Casimir inequalities for the spin-(1, ½) Heisenberg ladder with second-neighbour leg bonds

Each cell n ∈ ℤ has spins aₙ and bₙ of lengths 1 and ½ (ħ = 1), and

H = Σₙ [aₙ·aₙ₊₁ + bₙ·bₙ₊₁ + aₙ·bₙ + aₙ·aₙ₊₂ + bₙ·bₙ₊₂].

Bound the ground-state energy per cell, e, in exact rationals by adding angular momenta.

Bounds and percentage ranges are rounded outwards (lower ends down, upper ends up), but a fraction's decimal after ≈ is rounded to the nearest. The gap and percentages come from the printed bounds.

Averaged over n, let x = ⟨aₙ·aₙ₊₁⟩, y = ⟨bₙ·bₙ₊₁⟩, z = ⟨aₙ·bₙ⟩, u = ⟨aₙ·aₙ₊₂⟩ and v = ⟨bₙ·bₙ₊₂⟩, so that e = x + y + z + u + v. A block here is two groups of spins, with one coupling inside each and one between them. The pairs in a group of total length A add up to [A(A + 1) − Σs(s + 1)]/2, and groups of lengths A ≥ B have a scalar product in [−B(A + 1), AB]. A block's lowest level, averaged over its images under the lattice's symmetries, is a linear inequality on the means, and a linear program combines these.

Single bonds give x ≥ −2, y ≥ −3/4, z ≥ −1, u ≥ −2 and v ≥ −3/4, so e ≥ −2 − 3/4 − 1 − 2 − 3/4 = −13/2 = −6.5.

Blocks of three spins:
- With a₁ + a₃ of length 0, 1 or 2, a₂·(a₁ + a₃) + 2 a₁·a₃ is at least 0 − 4 = −4, −2 − 2 = −4 or −3 + 2 = −1, so x + u ≥ −2 (the last optimum had −4).
- (b₁ + b₂ + b₃)² ≥ 3/4 (spin ½ or more) puts its three pairs' sum at or above (3/4 − 3×3/4)/2, so 2y + v ≥ −3/4 (was −9/4).
- b₃·(b₁ + a₃) ≥ −½×(3/2 + 1), so z + v ≥ −5/4 (was −7/4).
Then e = (x + u) + (1/2)(2y + v) + (1/2)z + (1/2)(z + v) ≥ −2 − 3/8 − 1/2 − 5/8 = −7/2 = −3.5. An optimal point is x = −1, y = −1/4, z = −1, u = −1, v = −1/4.

Blocks of four spins:
- With a₂ + a₃ of length 0, 1 or 2, 2 (a₁ + a₄)·(a₂ + a₃) + 3 a₂·a₃ is at least 0 − 6 = −6, −6 − 3 = −9 or −12 + 3 = −9, so 7x + 4u ≥ −9 (was −11).
- a₃·(a₁ + b₃ + a₅) ≥ −1×(5/2 + 1), so z + 2u ≥ −7/2.
Then e = (1/7)(7x + 4u) + (1/2)(2y + v) + (2/7)z + (3/14)(z + 2u) + (1/2)(z + v) ≥ −9/7 − 3/8 − 2/7 − 3/4 − 5/8 = −93/28 ≈ −3.3214. An optimal point is x = −4/7, y = −1/4, z = −1, u = −5/4, v = −1/4. Such blocks of five or six gain nothing in x, y, z, u and v alone.

Bring in the uncoupled p = ⟨aₙ·bₙ₊₁ + bₙ·aₙ₊₁⟩/2, which must cancel in the end:
- With a₂ + a₃ of length 0, 1 or 2, (a₂ + a₃)·(a₁ + b₂ + b₃ + a₄) + 2 a₂·a₃ is at least 0 − 4 = −4, −4 − 2 = −6 or −8 + 2 = −6, so 2x + z + u + p ≥ −3.
- With b₂ + b₃ of length 0 or 1, (b₂ + b₃)·(b₁ + a₂ + a₃ + b₄) + 4 b₂·b₃ is at least 0 − 3 = −3 or −4 + 1 = −3, so 3y + z + v + p ≥ −3/2.
- b₃·(b₁ + a₃ + b₅) ≥ −½×(2 + 1), so z + 2v ≥ −3/2.
- With a₁ + a₃ of length 0, 1 or 2, −2 b₂·(a₁ + a₃) + a₁·a₃ is at least 0 − 2 = −2, −1 − 1 = −2 or −2 + 1 = −1, so u − 4p ≥ −2.
Then e = (9/53)(2x + z + u + p) + (5/53)(7x + 4u) + (1/3)(3y + z + v + p) + (26/159)(z + 2u) + (1/3)(z + 2v) + (20/159)(u − 4p) ≥ −27/53 − 45/53 − 1/2 − 91/159 − 1/2 − 40/159 = −506/159 ≈ −3.1824. An optimal point is x = −27/53, y = −55/318, z = −83/106, u = −72/53, v = −19/53, p = 17/106.

Bring in the uncoupled q = ⟨aₙ·bₙ₊₂ + bₙ·aₙ₊₂⟩/2, r = ⟨aₙ·aₙ₊₃⟩ and t = ⟨aₙ·aₙ₊₄⟩, which must cancel in the end:
- With a₁ + a₂ + b₃ + a₄ + a₅ of length ½, 3/2, 5/2, 7/2 or 9/2, 7 a₃·(a₁ + a₂ + b₃ + a₄ + a₅) + 2 (a₁·a₂ + a₁·b₃ + a₁·a₄ + a₁·a₅ + a₂·b₃ + a₂·a₄ + a₂·a₅ + b₃·a₄ + b₃·a₅ + a₄·a₅) is at least −15, −45/2, −49/2, −49/2 or −45/2, so 18x + 7z + 16u + 4p + 4q + 4r + 2t ≥ −49/2.
- With a₁ + a₂ of length 0, 1 or 2, −2 a₅·(a₁ + a₂) + a₁·a₂ is at least 0 − 2 = −2, −2 − 1 = −3 or −4 + 1 = −3, so x − 2r − 2t ≥ −3.
- With b₁ + b₂ + a₃ of length 0, 1 or 2, 4 b₃·(b₁ + b₂ + a₃) + b₁·b₂ + b₁·a₃ + b₂·a₃ is at least 0 − 7/4 = −7/4, −4 − 3/4 = −19/4 or −6 + 5/4 = −19/4, so 5y + 4z + 4v + p + q ≥ −19/4.
- With b₁ + b₂ of length 0 or 1, −a₃·(b₁ + b₂) + b₁·b₂ is at least 0 − 3/4 = −3/4 or −1 + 1/4 = −3/4, so y − p − q ≥ −3/4.
- With a₁ + b₃ + a₅ of length ½, 3/2 or 5/2, 5 a₃·(a₁ + b₃ + a₅) + 2 (a₁·b₃ + a₁·a₅ + b₃·a₅) is at least −5 − 4 = −9, −25/2 − 1 = −27/2 or −35/2 + 4 = −27/2, so 5z + 10u + 4q + 2t ≥ −27/2.
- With b₁ + b₃ of length 0 or 1, −a₂·(b₁ + b₃) + b₁·b₃ is at least 0 − 3/4 = −3/4 or −1 + 1/4 = −3/4, so v − 2p ≥ −3/4.
- With a₁ + b₂ of length ½ or 3/2, −3 a₄·(a₁ + b₂) + 2 a₁·b₂ is at least −3/2 − 2 = −7/2 or −9/2 + 1 = −7/2, so 2p − 3q − 3r ≥ −7/2.
Then e = (3/58)(18x + 7z + 16u + 4p + 4q + 4r + 2t) + (2/29)(x − 2r − 2t) + (13/174)(5y + 4z + 4v + p + q) + (5/29)(2y + v) + (49/174)(y − p − q) + (1/58)(5z + 10u + 4q + 2t) + (22/87)(z + 2v) + (2/87)(v − 2p) + (2/87)(2p − 3q − 3r) ≥ −147/116 − 6/29 − 247/696 − 15/116 − 49/232 − 27/116 − 11/29 − 1/58 − 7/87 = −167/58 ≈ −2.8793. An optimal point is x = −218/609, y = −5/28, z = −5/7, u = −215/174, v = −11/28, p = 5/28, q = 11/28, r = 25/28, t = 149/348.

All two-group blocks of up to six among nine consecutive spins (ordered a₁, b₁, a₂, …), with 13 unknowns, give e ≥ −2.7873 from 13 inequalities, a separate certificate that is not printed. The uncoupled p, q, r and t were picked with hindsight, by trying subsets of the means in this program's certificate.

From above, take products of blocks in which two groups at full length are coupled to their least total spin. The projection theorem gives the moments, and a bond between blocks has their product. Periods of 1, 2, 3 and 4 cells were searched.
- Single spins, repeated every four cells: point a₁, b₂, b₃, a₄ up and b₁, a₂, a₃, b₄ down. Then x = (−2×1 + 2×1)/4 = 0, y = (−2×1/4 + 2×1/4)/4 = 0, z = −1/2, u = −1 and v = −1/4, so e ≤ −7/4 = −1.75.
- Pairs: nothing lower was found.
- Up to four spins, repeated every four cells: couple a₁ + b₃ + a₄ (spin 5/2) with a₃ to total spin 3/2, pointing up, so that, for example, ⟨a₃·b₃⟩ = −7/10, ⟨a₁·a₃⟩ = −7/5, ⟨bᶻ₃⟩ = 21/50, ⟨aᶻ₁⟩ = 21/25 and ⟨aᶻ₃⟩ = −3/5; couple b₁ + a₂ + b₄ (spin 2) with b₂ to total spin 3/2, pointing down, so that, for example, ⟨a₂·b₂⟩ = −3/4, ⟨b₁·b₂⟩ = −3/8, ⟨aᶻ₂⟩ = −9/10, ⟨bᶻ₁⟩ = −9/20 and ⟨bᶻ₂⟩ = 3/10. Then x = (−189/250 + 27/50 − 7/5 + 441/625)/4 = −569/2500, y = (−3/8 + 63/500 − 189/1000 + 81/400)/4 = −471/8000, z = (−2×189/500 − 3/4 − 7/10)/4 = −1103/2000, u = (−7/5 − 2×189/250 − 63/125)/4 = −427/500 and v = (−2×189/1000 − 3/8 − 27/200)/4 = −111/500, so e ≤ −76559/40000 ≈ −1.9140.

Numerically, weighted clusters of 10 spins certify e ≥ −2.678 (1 s for the best cluster tried), and a matrix-product state of bond dimension 32 certifies e ≤ −2.449 (3 s). The gap between the rational bounds −2.7873 (from all two-group blocks) and −76559/40000 is 0.873, about 36% of |e| ≈ 2.449. By the numerical bounds, the rational lower bound's own error is 12 to 39% of that gap.

The matrix-product state has x = −0.314, y = −0.092, z = −0.734, u = −1.044, v = −0.265, p = 0.118, q = 0.382, r = 0.465 and t = 0.401 (uncertified). Its excess over −167/58, which includes its own error, is the sum of each inequality's slack times its multiplier:

inequality | slack | multiplier | product
18x + 7z + 16u + 4p + 4q + 4r + 2t ≥ −49/2 | 1.668 | 3/58 | 0.086
x − 2r − 2t ≥ −3 | 0.954 | 2/29 | 0.066
5y + 4z + 4v + p + q ≥ −19/4 | 0.794 | 13/174 | 0.059
2y + v ≥ −3/4 | 0.301 | 5/29 | 0.052
y − p − q ≥ −3/4 | 0.158 | 49/174 | 0.044
5z + 10u + 4q + 2t ≥ −27/2 | 1.720 | 1/58 | 0.030
z + 2v ≥ −3/2 | 0.236 | 22/87 | 0.060
v − 2p ≥ −3/4 | 0.249 | 2/87 | 0.006
2p − 3q − 3r ≥ −7/2 | 1.195 | 2/87 | 0.027

These products, from the rounded means, add up to 0.430.

With coupling J on the v bonds, e = x + y + z + u + Jv. Keep to coupled pairs. Other blocks then matter too:
- b₂·(b₁ + a₂) ≥ −½×(3/2 + 1), so y + z ≥ −5/4.
- b₂·(b₁ + a₂ + b₃) ≥ −½×(2 + 1), so 2y + z ≥ −3/2.
- b₃·(b₁ + b₅) ≥ −½×(1 + 1), so v ≥ −1/2.

J | optimal x, y, z, u, v | e ≥
0 to 29/14 | −4/7, −1/4, −1, −5/4, −1/4 | −43/14 − (1/4)J
29/14 to 4 | −3/7, −1/8, −1/2, −3/2, −1/2 | −143/56 − (1/2)J